Two-electron density-matrix bounds for 1,2,4-triazine (C₃H₃N₃), (12e, 11o)

The model geometry is planar Cs, with these bond lengths in Å: C1–C2 1.40; C1–N3 1.32; C2–N1 1.32; N1–N2 1.30; C3–N2 1.32; C3–N3 1.33; C1–H1 1.08; C2–H2 1.08; C3–H3 1.08. Angles: N3–C1–C2 120°, N1–C2–C1 121°, C3–N3–C1 115°, H1–C1–C2 123°, H2–C2–C1 123°, H3–C3–N3 117°. H is the Coulomb Hamiltonian of 12 electrons in the 11 natural orbitals of a ¹A′ CASSCF/cc-pVDZ solution, with 15 inner orbitals (15 a′) kept full. This finite model is defined by its integrals in double precision, and its lower bounds say nothing about the continuum.

Orbitals (Cs labels; main atomic weights):
1 (a′): on N2; N2 2s 53%, N2 2p 28%
2 (a′): σ(C3–N2); N2 2p 53%, C3 2p 21%
3 (a′): σ(N1–N2); N2 2p 45%, N1 2p 37%
4 (a″): π(C–C, C–N, N–N); C2/C3 2p 31%, N3 2p 18%, N1 2p 18%
5 (a″): π(C1–C2, C3–N2); N2 2p 28%, C2 2p 26%, C3 2p 25%
6 (a″): π(C–N, N–N); N3 2p 35%, N1 2p 33%, N2 2p 9%
7 (a″): π*(C–N, N–N); N1 2p 34%, N3 2p 28%, C1 2p 15%
8 (a″): π*(C1–C2, C3–N2); C3 2p 35%, C2 2p 24%, N2 2p 20%
9 (a″): π*(C–C, C–N, N–N); C1 2p 21%, C2 2p 19%, N3 2p 17%
10 (a′): σ*(N1–N2); N1 2p 33%, N2 2p 30%, N2 2s 19%
11 (a′): σ*(C3–N2); N2 2p 34%, C3 2p 26%, C3 2s 23%

The determinant Φ with occupations |22222200000⟩ lies at −278.6618 hartree. E is H's lowest singlet eigenvalue, in millihartree (mEh) from there, and −E will be called the correlation energy. How closely does each positivity condition bound E, and what does it forbid?

Energy bounds are rounded outwards (lower ones down, upper ones up). The gaps and percentages that follow come from the printed numbers, and are rounded down where marked ≥.

⟨H⟩ is linear in the one- and two-electron density matrices (the moments), so its minimum under conditions that every state obeys is a lower bound, here certified in interval arithmetic. The minimizing moments are called the optimum. With annihilators a, occupations n = a†a and their total N, ⟨B†B⟩ ≥ 0 for any linear combination B of monomials aa (D), a†a† (Q) or a†a (G). For aaa (T1) or a†aa (T2), the three-electron terms cancel in ⟨B†B + BB†⟩ ≥ 0. The moments are spin-invariant, and obey the sum rules ⟨X(N − 12)⟩ = ⟨XS_z⟩ = 0 for X = 1 or a†a. So the 12 electrons form 21 singlet and 45 triplet pairs, and the 10 holes 15 and 30. The 1,957 distinct moments fill blocks of these sizes.
operators | A′ | A″
D, Q, spin 0 | 36 | 30
D, Q, spin 1 | 25 | 30
G, spin 0 | 61 | 60
G, spin 1 | 61 | 60
T1, spin 1/2 | 220 | 220
T1, spin 3/2 | 85 | 80
T2, spin 1/2 | 665 | 666
T2, spin 3/2 | 305 | 300

H couples Φ by V = 112 mEh to a function with occupations |22221111000⟩ that lies Δ = 770 above it, so those two alone reach about Δ/2 − √(V² + Δ²/4) = −16. Full CI (30,592 ¹A′ functions) gives a state Ψ with the leading weights |22222200000⟩ 0.865, |22221111000⟩ 0.025, |22222020000⟩ 0.021, |22220202000⟩ 0.016, |22212110100⟩ 0.013, |22211201100⟩ 0.0097 and occupations 1.994, 1.980, 1.974, 1.957, 1.909, 1.900, 0.107, 0.089, 0.041, 0.026, 0.021. Ψ proves E ≤ −163.355 and is numerically exact, so a lower bound's gap to that is its own slack. Among cheaper upper bounds, CISD (256 functions) gives −147.7, CISDT (1,756 functions) gives −150.2 and CISDTQ (6,814 functions) gives −162.72.

In the ladder, Pauli caps each spin orbital at one electron. An eigenvalue is the least value of a condition's mean square over B with coefficients of norm 1, and the last column has those below −10⁻⁵ of the next two conditions, at each optimum.
conditions | E ≥ | gap | gap over −E | seconds | eigenvalues
D | −9124 | 8960.645 | 5485% | 6.8 | Q −4.2, G −21
D+Pauli | −7578 | 7414.645 | 4539% | 12 | Q −1.0, G −9.3
DQ | −2895 | 2731.645 | 1672% | 17 | G −4.0, T1 −0.50
DG | −217.6 | 54.245 | 33% | 14 | Q −0.071, T1 −0.066
DQG | −202.1 | 38.745 | 24% | 17 | T1 −0.016, T2 −0.024
DQG+T1 | −179.93 | 16.575 | 10% | 32 | T2 −0.0066
DQG+T2 | −165.149 | 1.794 | 1.1% | 148 | –
DQG+T1+T2 | −165.149 | 1.794 | 1.1% | 153 | –

D alone lets orbital 3 [σ(N1–N2)] hold 4.64 electrons, and Pauli closes 17% of the D gap.

The D+Pauli optimum violates Q, for example on orbital 6 [π(C–N, N–N)]. For B = a†₆↑a†₆↓, B†B = (1−n₆↑)(1−n₆↓) = 1 − n₆↑ − n₆↓ + n₆↑n₆↓ has the mean 0.026 in Ψ, but −0.905 in that optimum. In all, Q closes 63% of the D+Pauli gap. Imposing this inequality alone gives E ≥ −7523, or 1.2% of the gain from Q.

The DQ optimum violates G, for example on orbitals 2 [σ(C3–N2)] and 9 [π*(C–C, C–N, N–N)]. For B = a†₂↑a₉↑, B†B = (1−n₂↑)n₉↑ = n₉↑ − n₂↑n₉↑ has the mean 0.001 in Ψ, but −0.929 in that optimum. In all, G closes 99% of the DQ gap. Imposing this inequality alone gains next to nothing. All of G on these 2 orbitals gives E ≥ −2892, or 0.1% of the gain from G.

The DG optimum violates Q, for example on orbitals 1 [on N2] and 2 [σ(C3–N2)]. Take B₁ = a†₁↑a†₁↓ and B₂ = a†₂↑a†₂↓.
rounded mean of | Ψ | DG
B₁†B₁ = (1−n₁↑)(1−n₁↓) = 1 − n₁↑ − n₁↓ + n₁↑n₁↓ | 0.002 | 0.001
B₂†B₂ = (1−n₂↑)(1−n₂↓) = 1 − n₂↑ − n₂↓ + n₂↑n₂↓ | 0.004 | 0.000
B₁†B₂ = a₁↓a₁↑a†₂↑a†₂↓ = a†₂↑a†₂↓a₁↓a₁↑ | 0.001 | −0.010
In the last column B₂ has a mean square of about zero, which by Cauchy–Schwarz leaves no room for such a cross term. For B = B₁ + B₂, ⟨B†B⟩ = 0.001 + 0.000 − 2×0.010 = −0.019, against 0.008 in Ψ. In all, Q closes 29% of the DG gap. Imposing this 2×2 block alone gives E ≥ −217.4, or 1.3% of the gain from Q. All of Q on these 2 orbitals gives E ≥ −216.5, or 7.1% of that gain.

The DQG optimum violates T1, for example on orbitals 4 [π(C–C, C–N, N–N)], 5 [π(C1–C2, C3–N2)], 6 [π(C–N, N–N)], 7 [π*(C–N, N–N)], 8 [π*(C1–C2, C3–N2)] and 9 [π*(C–C, C–N, N–N)]. Take B₁ = a₆↑a₅↑a₄↑, B₂ = a₉↑a₈↑a₆↑ and B₃ = a₈↑a₇↑a₄↑ (braces are anticommutators).
rounded mean of | Ψ | DQG
{B₁†, B₁} = n₄↑n₅↑n₆↑ + (1−n₄↑)(1−n₅↑)(1−n₆↑) = 1 − n₄↑ − n₅↑ − n₆↑ + n₄↑n₅↑ + n₄↑n₆↑ + n₅↑n₆↑ | 0.8929 | 0.9074
{B₂†, B₂} = n₆↑n₈↑n₉↑ + (1−n₆↑)(1−n₈↑)(1−n₉↑) | 0.0271 | 0.0207
{B₃†, B₃} = n₄↑n₇↑n₈↑ + (1−n₄↑)(1−n₇↑)(1−n₈↑) | 0.0126 | 0.0092
{B₁†, B₂} = [n₆↑ + (1−n₆↑)]a†₄↑a†₅↑a₉↑a₈↑ = a†₄↑a†₅↑a₉↑a₈↑ | 0.0180 | 0.0117
{B₁†, B₃} = [n₄↑ + (1−n₄↑)]a†₅↑a†₆↑a₈↑a₇↑ = a†₅↑a†₆↑a₈↑a₇↑ | −0.0702 | −0.0925
{B₂†, B₃} = −[n₈↑ + (1−n₈↑)]a†₆↑a†₉↑a₇↑a₄↑ = −a†₆↑a†₉↑a₇↑a₄↑ | −0.0119 | −0.0127
For B = B₁ + 3B₂ + 7B₃, the last column gives ⟨B†B + BB†⟩ = 0.9074 + 9×0.0207 + 49×0.0092 + 6×0.0117 − 14×0.0925 − 42×0.0127 = −0.2137, against 0.3796 in Ψ. In all, T1 closes 57% of the DQG gap. Imposing this 3×3 block alone gives E ≥ −201.9, or 0.9% of the gain from T1. All of T1 on these 6 orbitals gives E ≥ −195.6, or 29% of that gain.

The DQG optimum violates T2, for example on orbitals 4 [π(C–C, C–N, N–N)], 6 [π(C–N, N–N)] and 8 [π*(C1–C2, C3–N2)]. Take B₁ = a†₄↓a₈↑a₆↑ and B₂ = a†₆↓a₈↑a₄↑.
rounded mean of | Ψ | DQG
{B₁†, B₁} = (1−n₄↓)n₆↑n₈↑ + n₄↓(1−n₆↑)(1−n₈↑) = n₄↓ − n₄↓n₆↑ − n₄↓n₈↑ + n₆↑n₈↑ | 0.030 | 0.024
{B₂†, B₂} = n₄↑(1−n₆↓)n₈↑ + (1−n₄↑)n₆↓(1−n₈↑) | 0.010 | −0.002
{B₁†, B₂} = −[n₈↑ + (1−n₈↑)]a†₆↑a†₆↓a₄↓a₄↑ = −a†₆↑a†₆↓a₄↓a₄↑ | −0.009 | −0.013
The last column's −0.002 for B₂ is already impossible, and the cross term makes it worse. For B = B₁ + 2B₂, ⟨B†B + BB†⟩ = 0.024 − 4×0.002 − 4×0.013 = −0.036, against 0.034 in Ψ. In all, T2 closes 95% of the DQG gap. Imposing this 2×2 block alone gives E ≥ −201.9, or 0.5% of the gain from T2. All of T2 on these 3 orbitals gives E ≥ −201.8, or 0.8% of that gain.

The DQG+T1 optimum violates T2, for example on orbitals 1 [on N2], 2 [σ(C3–N2)], 10 [σ*(N1–N2)] and 11 [σ*(C3–N2)]. Take B₁ = a†₁↓a₁₀↑a₂↑, B₂ = a†₁↓a₁₁↑a₂↑ and B₃ = a†₁↓a₁₁↑a₁↑.
rounded mean of | Ψ | DQG+T1
{B₁†, B₁} = (1−n₁↓)n₂↑n₁₀↑ + n₁↓(1−n₂↑)(1−n₁₀↑) = n₁↓ − n₁↓n₂↑ − n₁↓n₁₀↑ + n₂↑n₁₀↑ | 0.00684 | 0.00876
{B₂†, B₂} = (1−n₁↓)n₂↑n₁₁↑ + n₁↓(1−n₂↑)(1−n₁₁↑) | 0.00402 | 0.00649
{B₃†, B₃} = n₁↑(1−n₁↓)n₁₁↑ + (1−n₁↑)n₁↓(1−n₁₁↑) | 0.00068 | 0.00109
{B₁†, B₂} = [(1−n₁↓)n₂↑ − n₁↓(1−n₂↑)]a†₁₀↑a₁₁↑ = −(n₁↓ − n₂↑)a†₁₀↑a₁₁↑ | −0.00307 | −0.00425
{B₁†, B₃} = [(1−n₁↓) + n₁↓]a†₂↑a†₁₀↑a₁₁↑a₁↑ = a†₂↑a†₁₀↑a₁₁↑a₁↑ | −0.00082 | −0.00124
{B₂†, B₃} = [(1−n₁↓)n₁₁↑ − n₁↓(1−n₁₁↑)]a†₂↑a₁↑ = −(n₁↓ − n₁₁↑)a†₂↑a₁↑ | 0.00036 | −0.00193
For B = B₁ + B₂ + 2B₃, the last column gives ⟨B†B + BB†⟩ = 0.00876 + 0.00649 + 4×0.00109 − 2×0.00425 − 4×0.00124 − 4×0.00193 = −0.00157, against 0.00560 in Ψ. In all, T2 closes 89% of the DQG+T1 gap. Imposing this 3×3 block alone gains next to nothing. All of T2 on these 4 orbitals gives E ≥ −179.86, or 0.5% of the gain from T2.

The optima's moments, here and above, are uncertified. In this selection, n with no arrow counts both spins, and S is an orbital's spin.
rounded mean of | Ψ | DQG+T1+T2 | DQG+T1 | DQG | DQ
n₁ | 1.994 | 1.994 | 1.985 | 1.980 | 1.958
n₂ | 1.980 | 1.980 | 1.973 | 1.972 | 1.033
n₃ | 1.974 | 1.973 | 1.969 | 1.968 | 1.011
n₄ | 1.957 | 1.956 | 1.956 | 1.947 | 1.004
n₅ | 1.909 | 1.906 | 1.898 | 1.892 | 1.005
n₆ | 1.900 | 1.898 | 1.894 | 1.890 | 1.003
n₇ | 0.107 | 0.110 | 0.123 | 0.132 | 1.001
n₈ | 0.089 | 0.092 | 0.105 | 0.109 | 1.000
n₉ | 0.041 | 0.043 | 0.042 | 0.052 | 0.999
n₁₀ | 0.026 | 0.027 | 0.030 | 0.031 | 0.994
n₁₁ | 0.021 | 0.022 | 0.024 | 0.028 | 0.992
a†₇↑a†₇↓a₆↓a₆↑ | −0.145 | −0.145 | −0.147 | −0.140 | −0.002
a†₈↑a†₈↓a₅↓a₅↑ | −0.129 | −0.130 | −0.134 | −0.128 | −0.136
a†₁₀↑a†₁₀↓a₃↓a₃↑ | −0.061 | −0.062 | −0.064 | −0.072 | −0.002
S₅·S₇ | −0.020 | −0.020 | −0.022 | −0.030 | 0.146
S₆·S₈ | −0.019 | −0.020 | −0.022 | −0.029 | 0.061

So −165.149 ≤ E ≤ −163.355. CISD provably holds at least 147.7/202.1 ≥ 73.0% of the correlation energy by DQG, and 147.7/165.149 ≥ 89.4% by DQG+T1+T2.